Three qubits on a chain with Heisenberg exchange, and two modes with rotating-wave and transverse coupling

With Pauli matrices X, Y, Z and untruncated oscillators a and b, in units of a's quantum,
H = 0.5(Z₁ + Z₂ + Z₃) − 0.5(X₁X₂ + Y₁Y₂ + Z₁Z₂ + X₂X₃ + Y₂Y₃ + Z₂Z₃) + a†a + 0.5b†b + [(0.3X₂ − 0.3iY₂)a† + h.c.] + 0.5(X₁ + X₂ + X₃)(b + b†).
Bound the ground energy E from below, by sums of squares and by constraints on the ground state's moments.

Bounds are rounded outwards (lower ones down, upper ones up). Gaps and percentages come from the printed numbers, unless stated otherwise.

H is real and commutes with Z₁Z₂Z₃(−1)^(a†a + b†b) and the relabelling (3 → 1, 1 → 3). A Ritz state with up to 24 quanta gives E ≤ −5.723014, which is S ≈ 3.22 below the uncoupled level at −2.500. Dropping the squares A†A with A = 0.3X₂ − 0.3iY₂ + a and 0.5A†A with A = X₁ + X₂ + X₃ + b leaves −1.68 + 0.5(Z₁ + Z₃) + 0.32Z₂ − 1.5(X₁X₂ + X₂X₃) − 0.5(Y₁Y₂ + Z₁Z₂ + Y₂Y₃ + Z₂Z₃) − X₁X₃, so E ≥ −5.8582, a gap of 0.042 S.

Any other squares A†A may be dropped too, if what remains acts on the qubits alone. Letting A combine a, a†, b, b† and qubit operators of the same symmetry gives −5.7324, closing 93% of that gap. Further terms in A, the best pair first, with the runners-up in brackets:
X₁X₃b and X₁X₃b†: −5.7279, 96% closed (in their place, the pair with Z₂b would reach about −5.7287 and that with Z₂a −5.7292).
Z₂b and Z₂b†: −5.7250, 99% closed (in their place, the pair with Z₂a would reach about −5.7253 and that with X₁Z₂X₃a −5.7253).
(i(X₁Y₂b + Y₂X₃b)) and (i(X₁Y₂b† + Y₂X₃b†)): −5.72392, 99% closed (in their place, the pair with X₁Z₂X₃b would reach about −5.72454 and that with (X₁X₂b + X₂X₃b) −5.72459).

Allowing every A that is linear in the oscillators is the same as minimizing ⟨H⟩ over moments of degree 2 with all ⟨A†A⟩ ≥ 0, and gives −5.723115. An eigenstate also has ⟨[H, O]⟩ = 0, which that optimum violates. Of the most violated cases, these four gain most, with shares from unrounded bounds:
[H, X₁X₃b²] = −X₁b − X₃b − X₁X₂X₃b − X₁X₃b² + i(X₁Y₃b² + Y₁X₃b²) + i(X₁Y₂Z₃b² − X₁Z₂Y₃b² − Y₁Z₂X₃b² + Z₁Y₂X₃b²) has the mean −0.0036. Imposed alone, it closes under 1% of what is left.
[H, X₁Z₃b] = −0.5Z₃ − 0.5iX₁Y₃ − 0.5X₁X₂Z₃ − 0.5X₁Z₃b + iY₁Z₃b + i(X₁X₂Y₃b − X₁Y₂X₃b − Y₁Z₂Z₃b + Z₁Y₂Z₃b) − i(X₁Y₃b² + X₁Y₃b†b) has the mean 0.0010. Imposed alone, it closes under 1% of what is left.
[H, Z₁X₂b] = −0.5Z₁ − 0.5iY₁X₂ − 0.5Z₁X₂X₃ + i(Y₁b − Y₂b) − 0.5Z₁X₂b + iZ₁Y₂b − i(Z₁Y₂Z₃b − Z₁Z₂Y₃b) + 0.6(Z₁Z₂ab − Z₁Z₂a†b) − i(Y₁X₂b² + Y₁X₂b†b) has the mean 8.6e-4. Imposed alone, it closes under 1% of what is left.
[H, X₁Y₂Y₃b] = −0.5Y₂Y₃ + 0.5i(X₁Y₂Z₃ + X₁Z₂Y₃) + i(Z₁Y₃b − Z₂Y₃b) − i(X₁X₂Y₃b + X₁Y₂X₃b − Y₁Y₂Y₃b) − 0.5X₁Y₂Y₃b + 0.6i(X₁Z₂Y₃ab + X₁Z₂Y₃a†b) + i(X₁Y₂Z₃b² + X₁Y₂Z₃b†b + X₁Z₂Y₃b² + X₁Z₂Y₃b†b) has the mean 0.0011. Imposed alone, it closes under 1% of what is left.
A ground state has ⟨O†[H, O]⟩ ≥ 0 as well, since O cannot lower its energy. The cases that limit the fourth moments are
O = a²: ⟨0.6X₂a†²a − 0.6iY₂a†²a + 2a†²a²⟩ ≤ 0.
O = ab: ⟨0.5(X₁a†b†a + X₂a†b†a + X₃a†b†a) + 0.3X₂a†b†b − 0.3iY₂a†b†b + 1.5a†b†ab⟩ ≤ 0.
O = b²: ⟨X₁b†²b + X₂b†²b + X₃b†²b + b†²b²⟩ ≤ 0.

In the table O runs over the products whose commutator fits the degree, and ⟨Oᵢ†[H, Oⱼ]⟩ is a positive matrix. A row keeps the bound from a subset of its constraints if that came out higher.
constraints | moments | lower bound | gap/S | time
degree 2: squares | 161 | −5.723115 | 3.1e-5 | 40 ms
and [H, O] | 161 | −5.723084 | 2.2e-5 | 50 ms
and O†[H, O] | 161 | −5.723084* | 2.2e-5 | 0.4 s
degree 4: squares alone | 723 | −5.723115 | 3.1e-5 | 2 s
and O†[H, O] for O = a², ab, b² | 723 | −5.723093 | 2.5e-5 | 3 s
and [H, O] | 723 | −5.723059 | 1.4e-5 | 3 s
and O†[H, O] | 723 | −5.723059* | 1.4e-5 | 20 s
*Proved, but the solver was too inaccurate to tell whether these constraints give more.
Squares of degree 4 alone gain nothing, as their quartic terms cannot cancel. The solver's residuals are bounded with the ground state's ‖aᵏψ‖ ≤ 0.6ᵏ and ‖bᵏψ‖ ≤ 3ᵏ, which follow from taking those powers for O. Maximizing ⟨H⟩ under the last row's constraints gives E ≤ −5.7153 with no trial state.

With ⟨H⟩ held below the Ritz bound, the sixth row encloses these moments of the equal mixture of ground states:
moment | first row's optimum (uncertified) | proved
⟨Z₁⟩ | −0.170 | [−0.1697, −0.1694]
⟨Z₂⟩ | −0.159 | [−0.1593, −0.1590]
⟨X₁X₂⟩ | 0.971 | [0.9705, 0.9707]
⟨Y₁Y₂⟩ | within 1e-4 of 0 | [0.0002, 0.0005]
⟨Z₁Z₂⟩ | 0.028 | [0.0276, 0.0279]
⟨X₂a⟩ | −0.287 | [−0.2869, −0.2868]
⟨iY₂a⟩ | −0.029 | [−0.0289, −0.0288]
⟨X₁b⟩ | −2.914 | [−2.9142, −2.9134]
⟨X₂b⟩ | −2.914 | [−2.9144, −2.9136]